Making a bootstrap see the offset charge of a Cooper-pair box with Josephson energy −2 cos φ + 2 cos 3φ

An island has H = 4(n − g)² + V in units of e²/2C, with V = −2 cos φ + 2 cos 3φ and offset charge g = 0.4. The phase has period 2π, and n = −i d/dφ counts Cooper pairs, with no cut-off. Bound the ground energy E₀.

Bounds, including those on the charging energy, ε and the shift, are rounded outwards (lower ones down, upper ones up). Gaps and percentages come from the printed numbers.

The charging energy is 4n² − 3.2n + 0.64. With u = exp(iφ), n − g has the same commutators as n, so squares alone can't prove more than the ground energy at g = 0. But charges are integers, which makes P = n(n − 1) nonnegative.

Subtracting
  2n(n − 1)
leaves the charging energy 2n² − 1.2n + 0.64, which is at least 0.46 for all real n. Its offset can only raise the energy, so E₀ ≥ 0.46 + min ε, where ε is the local energy of any exp F under 2n² + V. Take
  F = 0.38 cos φ − 0.1 cos 3φ
  ∂F = −0.38 sin φ + 0.3 sin 3φ
  ε = −0.2344 − 1.24 cos φ + 0.3724 cos 2φ + 0.2 cos 3φ − 0.228 cos 4φ + 0.09 cos 6φ
A sum of squares proves ε ≥ −1.14, so E₀ ≥ −0.68. On the charge states −1, 0, 1, 2,
  H = [7.84, −1, 0, 1; −1, 0.64, −1, 0; 0, −1, 1.44, −1; 1, 0, −1, 10.24],
and the vector (0.12, 1, 0.66, 0.05) gives E₀ ≤ −0.143.

Level L imposes ⟨O†O⟩ ≥ 0 on products of up to L of V's exponentials, or up to L − 1 and one charge, and ⟨O†PO⟩ ≥ 0 on products of up to L − 1. The duals are checked exactly. The gap is the distance to the best upper bound, relative to the shift E₀(g) − E₀(0) ≈ 0.304.

L | free moments | lower bound without P | with P | gap | seconds
1 | 9 | −0.94 | −0.76 | 1.9 | 0.01
2 | 26 | −0.504 | −0.227 | 0.098 | 0.02
3 | 44 | −0.50117 | −0.19726 | 4.7×10⁻⁴ | 0.09
4 | 62 | −0.50116357 | −0.19711657 | 4.6×10⁻⁷ | 0.3

A trial state with |n| ≤ 30 gives E₀ ≤ −0.19711643. At g = 0, the last bound without P and a similar trial state put E₀(0) in [−0.50116357, −0.50116356], so the shift lies in [0.30404699, 0.30404714]. At level 2 the heaviest term with P is about 2.3 O†PO, with O ≈ 1 − 0.1u − 0.1u⁻¹, rounded to tenths and without any smaller terms.

kept at level 3 (selected cases) | lower bound | part of the full gain
no P | −0.5012 | 0%
only ⟨P⟩ ≥ 0 | −0.3603 | 46.4%
⟨O†PO⟩ with up to one exponential | −0.2240 | 91.2%
everything | −0.1973 | 100%

The last optimum without P has ⟨n⟩ = g and ⟨n(n − 1)⟩ = −0.14, which no integer charge allows.

As the offset varies:

g | E₀, from level 3 and a trial state
0.1 | [−0.475361, −0.475316]
0.2 | [−0.40237, −0.40225]
0.3 | [−0.29827, −0.29798]
0.5 | [−0.15315, −0.15296]